Supersymmetric fermions on a graph of six sites and eight bonds

Spinless fermions may not occupy both ends of a bond, and the bonds are 1–2, 1–3, 2–4, 3–5, 3–6, 4–5, 4–6, 5–6. Pᵢ projects on the states with all neighbours of i empty, and H = Σᵢ λᵢ²Pᵢ + Σ λᵢλⱼ(Pᵢc†ᵢcⱼPⱼ + h.c.), the second sum over bonds. Find the lowest eigenvalue E₀, and the particle numbers N at which it occurs, for
  (a) λ = (3, 3, 1, 1, 1, 1)
  (b) λ = (2, 2, 1, 1, 3, 2)
  (c) λ = (2, 2, 3, 3, 1, 1)
  (d) λ = (2, 2, 3, 3, 3, 3)

(a) Q = Σ λᵢcᵢPᵢ has Q² = 0 and QQ† + Q†Q = H. So H ≥ 0, and Q pairs every state of positive energy with one of the other parity. Counting configurations by N gives Witten's index 1 − 6 + 7 = 2, so E₀ = 0. With kets listing the occupied sites, created in ascending order, Q|i⟩ = λᵢ|∅⟩ and
  Q|14⟩ = −|1⟩ + 3|4⟩; Q|15⟩ = −|1⟩ + 3|5⟩; Q|16⟩ = −|1⟩ + 3|6⟩; Q|23⟩ = −|2⟩ + 3|3⟩; Q|25⟩ = −|2⟩ + 3|5⟩; Q|26⟩ = −|2⟩ + 3|6⟩; Q|34⟩ = −|3⟩ + |4⟩
On N = 1 to 2, Q has the ranks 1, 5, whatever the λ, as rescaling each ket by the product of its λᵢ shows. A sector has as many zero-energy states as configurations, minus the ranks of Q into it and out of it. At N = 2 the number of zero-energy states is 7 − 5 = 2, such as |15⟩ − |16⟩ − |25⟩ + |26⟩. On that state Q gives the coefficients −1 + 1 on |1⟩, 1 − 1 on |2⟩, 3 − 3 on |5⟩, −3 + 3 on |6⟩, and Q† finds no free site. All these sums vanish. So E₀ = 0, and it occurs only at N = 2.

(b) Now
  Q|14⟩ = −|1⟩ + 2|4⟩; Q|15⟩ = −3|1⟩ + 2|5⟩; Q|16⟩ = −2|1⟩ + 2|6⟩; Q|23⟩ = −|2⟩ + 2|3⟩; Q|25⟩ = −3|2⟩ + 2|5⟩; Q|26⟩ = −2|2⟩ + 2|6⟩; Q|34⟩ = −|3⟩ + |4⟩
On N = 1 to 2, Q has the ranks 1, 5. At N = 2 the number of zero-energy states is 7 − 5 = 2, such as 2|15⟩ − 3|16⟩ − 2|25⟩ + 3|26⟩. On that state Q gives the coefficients −6 + 6 on |1⟩, 6 − 6 on |2⟩, 4 − 4 on |5⟩, −6 + 6 on |6⟩, and Q† finds no free site. All these sums vanish. So E₀ = 0, and it occurs only at N = 2.

(c) Now
  Q|14⟩ = −3|1⟩ + 2|4⟩; Q|15⟩ = −|1⟩ + 2|5⟩; Q|16⟩ = −|1⟩ + 2|6⟩; Q|23⟩ = −3|2⟩ + 2|3⟩; Q|25⟩ = −|2⟩ + 2|5⟩; Q|26⟩ = −|2⟩ + 2|6⟩; Q|34⟩ = −3|3⟩ + 3|4⟩
On N = 1 to 2, Q has the ranks 1, 5. At N = 2 the number of zero-energy states is 7 − 5 = 2, such as |15⟩ − |16⟩ − |25⟩ + |26⟩. On that state Q gives the coefficients −1 + 1 on |1⟩, 1 − 1 on |2⟩, 2 − 2 on |5⟩, −2 + 2 on |6⟩, and Q† finds no free site. All these sums vanish. So E₀ = 0, and it occurs only at N = 2.

(d) Now
  Q|14⟩ = −3|1⟩ + 2|4⟩; Q|15⟩ = −3|1⟩ + 2|5⟩; Q|16⟩ = −3|1⟩ + 2|6⟩; Q|23⟩ = −3|2⟩ + 2|3⟩; Q|25⟩ = −3|2⟩ + 2|5⟩; Q|26⟩ = −3|2⟩ + 2|6⟩; Q|34⟩ = −3|3⟩ + 3|4⟩
On N = 1 to 2, Q has the ranks 1, 5. At N = 2 the number of zero-energy states is 7 − 5 = 2, such as |15⟩ − |16⟩ − |25⟩ + |26⟩. On that state Q gives the coefficients −3 + 3 on |1⟩, 3 − 3 on |2⟩, 2 − 2 on |5⟩, −2 + 2 on |6⟩, and Q† finds no free site. All these sums vanish. So E₀ = 0, and it occurs only at N = 2.